Frustrating spins 1/2 and 5/2 on an 8-site fragment of the triangular lattice

Sites 1, 3, 5, 7 have spin s = 1/2; sites 2, 4, 6, 8 have spin s = 5/2. H = Σ J Sᵢ·Sⱼ over 11 bonds:
J = 1 on 1–3, 1–4, 2–5, 3–7, 4–5, 4–7, 5–6, 5–8
J = x on 2–6, 3–4, 6–8
As x rises from 0, bound the first point x* at which the ground state's total spin changes.

Bounds are rounded outwards (lower ones down, upper ones up), and the intercepts and slopes of the states' lines are rounded up. Percentages come from the printed bounds.

Write H = A + xB. For x ≤ 0, Lieb–Mattis applies to the sublattices {1,5,7} and {2,3,4,6,8}, of spins 3×1/2 = 3/2 and 4×5/2 + 1/2 = 21/2, so S = 9. Let E be the lowest energy with S = 9, and F that of the other 12 sectors. Certified diagonalization (0.1 s) gives, at x = 0:
S | multiplets | energy ≥ | slope ⟨B⟩ ≤
5 | 316 | −7.431 | −5.954
6 | 244 | −7.925 | −0.457
7 | 168 | −8.422 | 6.040
8 | 104 | −8.919 | 13.538
9 | 56 | −9.408 | 13.745
10 | 24 | −6.444 | 13.744
11 | 7 | −2.519 | 13.743
12 | 1 | 7.999 | 13.751
The 5 sectors left out have energy ≥ −6.938.

Split B into solvable pieces, with S(…) summing spins:
  S₆·S(2,8) ≥ −(5/2)×(5 + 1) = −15
  S₃·S₄ ≥ −(1/2)×(5/2 + 1) = −1.75
So B ≥ −15 − 1.75 = −16.75. By Weyl, F ≥ −8.919 − 16.75x while E's state at x = 0 gives E ≤ −9.407 + 13.745x, so x* ≥ 0.488/30.495 ≥ 0.0160.

E and F are concave, so they lie above their chords and below their states' lines ⟨A⟩ + x⟨B⟩. The spin holds while one of E's lines is under F's chords, and has changed once one of F's lines is under E's chords. A coarse scan first finds the spin changed at x = 0.5, so start there.
x = 0.5: E ≥ −2.83 with line −5.948 + 6.237x, and F ≥ −14.229 (S = 3) with line −5.892 − 16.671x.
  −9.407 + 13.745x minus F's chord is −0.488 at 0 and 11.6945 at 0.5, so x* ≥ 0.5×0.488/12.1825 ≥ 0.020.
  −5.892 − 16.671x minus E's chord is 3.516 at 0 and −11.3975 at 0.5, so x* ≤ 0.5×3.516/14.9135 ≤ 0.118.
x = 0.05: E ≥ −8.721 with line −9.407 + 13.744x, and F ≥ −8.599 (S = 8) with line −8.91 + 6.243x.
  [0, 0.05] is safe: at worst, at 0.05, −8.719 < −8.599.
  −9.407 + 13.744x minus F's chord is −0.1208 at 0.05 and 11.694 at 0.5, so x* ≥ 0.05 + 0.45×0.1208/11.8148 ≥ 0.054.
  −8.91 + 6.243x minus E's chord is 0.12315 at 0.05 and −2.9585 at 0.5, so x* ≤ 0.05 + 0.45×0.12315/3.08165 ≤ 0.068.
x = 0.075: E ≥ −8.3766 with line −9.4073 + 13.7437x, and F ≥ −8.442 (S = 8) with line −8.9101 + 6.2428x.
  −9.4073 + 13.7437x minus F's chord is −0.121115 at 0.05 and 0.0654775 at 0.075, so x* ≥ 0.05 + 0.025×0.121115/0.1865925 ≥ 0.06622.
  −8.9101 + 6.2428x minus E's chord is 0.12304 at 0.05 and −0.06529 at 0.075, so x* ≤ 0.05 + 0.025×0.12304/0.18833 ≤ 0.06634.

So 0.06622 ≤ x* ≤ 0.06634. The width is 0.18% of the lower end, and Weyl's bound reached 24% of that end. To first order in x, S = 5 would cross at (−7.431 + 9.408)/(13.745 + 5.954) ≈ 0.100. Classical spins start to cant near 0.0667. Further diagonalization finds a ground state with S = 8 at x = 0.0665; S = 3 at x = 0.5, 1, 1.5, 2, 3, 5 and 10.